The transverse-field Ising model on a 10-site fragment of the body-centred cubic lattice, at Γ = 1

With Pauli matrices on 10 sites, H = C − Γ Σ Xᵢ and C = Σ J ZᵢZⱼ over 15 bonds:
J = 2 on 1–2, 1–3, 2–6, 3–6, 5–8, 5–9, 8–10, 9–10
J = 1 on 3–7, 4–8
J = −1 on 1–4, 4–6, 4–7, 5–7, 7–10
Bound the lowest energy E₀.

Bounds are rounded outwards (lower ones down, upper ones up), and the values g(b) are rounded down before they are summed. Errors come from the printed bounds.

C is least, −23, in 2 configurations, such as {2,3,8,9} down. So −23 − 10×1 = −33 ≤ E₀ ≤ −23. Give each site half of its bonds' energy, of size at most ½Σ|J|. Xᵢ anticommutes with that, so E₀ ≥ −4×√(1² + 2²) − 6×√(1² + 2.5²) ≥ −25.100.

No off-diagonal element is positive, so E₀ ≥ min Hψ/ψ over configurations, for any ψ > 0 (Barta). Take ψ = r^(C/2) with r = 0.713. If flipping site i raises C by 2bᵢ, then Hψ/ψ = Σ g(bᵢ) with g(b) = −b/2 − 0.713ᵇ, which is at least −2.685 at b = 5, −2.259 at 4, −1.863 at 3, −1.509 at 2, −1.213 at 1, −1 at 0, −0.903 at −1, −0.968 at −2, −1.259 at −3, −1.87 at −4, −2.927 at −5. The worst configuration at 8 of the 20 values of C:
C | configurations | down spins of the worst | Hψ/ψ
−23 | 2 | {2,3,8,9} | 6g(5) + 4g(4) ≥ −25.146
−17 | 6 | {1,4,6,8,9} | 4g(5) + 2g(4) + 2g(3) + 2g(0) ≥ −20.984
−15 | 8 | {2,3,8} | 4g(5) + 3g(4) + 2g(1) + g(−4) ≥ −21.813
−7 | 62 | {2,3,7,8} | 3g(5) + g(4) + g(3) + g(2) + 2g(−1) + 2g(−4) ≥ −19.232
1 | 178 | {1,6} | g(4) + 3g(3) + g(2) + g(−2) + 2g(−3) + g(−4) + g(−5) ≥ −17.64
3 | 106 | {2,3,7} | 2g(5) + g(4) + g(3) + g(0) + 2g(−4) + 3g(−5) ≥ −23.013
7 | 62 | {1,3,4,6,7} | 2g(4) + 2g(1) + g(−2) + g(−3) + g(−4) + 3g(−5) ≥ −19.822
23 | 2 | {1,2,3,6,7} | 4g(−4) + 6g(−5) ≥ −25.042
The other 12 values of C give at least −22.556, so Barta's bound is E₀ ≥ −25.146.

The eigenvector certifies −24.10693 ≤ E₀ ≤ −24.10692. It has mean X ≈ 0.22, and weight ≈ 0.88 on the 2 minima of C. Optimized Barta and Rayleigh bounds, with sizes counted after symmetry, and errors from that upper end relative to the 1.10692 that it gains below −23:
  log ψ ∝ C (1 parameter): −25.136 (93%) and −23.515 (53%)
  a weight per bond (5 parameters): −25.080 (88%) and −23.730 (34%)
  + ZᵢZⱼ at distance 2 (11 parameters, 0.1 s): −24.204 (8.8%) and −24.012 (8.6%)
  + all ZᵢZⱼ (17 parameters): −24.170 (5.7%) and −24.069 (3.4%)
  + any function of each bᵢ (21 parameters, 0.1 s): −24.125 (1.6%) and −24.0970 (0.90%)
Minimizing ⟨H⟩ subject only to ⟨O†O⟩ ≥ 0 needs no enumeration. It gives −24.313 (19%; 55 moments) with O spanned by 1 and single Paulis, −24.313 (19%; 100 moments) with bond ZZ too and −24.1129 (0.54%; 483 moments, 0.4 s) with all bond strings.

The two simple lower bounds at other fields, each retuned:
Γ | anticommutation ≥ | r | Barta ≥ | E₀ ≤
0.25 | −23.14 | 0.54 | −23.16 | −23.06
3 | −37.86 | 0.858 | −37.88 | −34.12
10 | −102.64 | 0.9517 | −102.66 | −100.99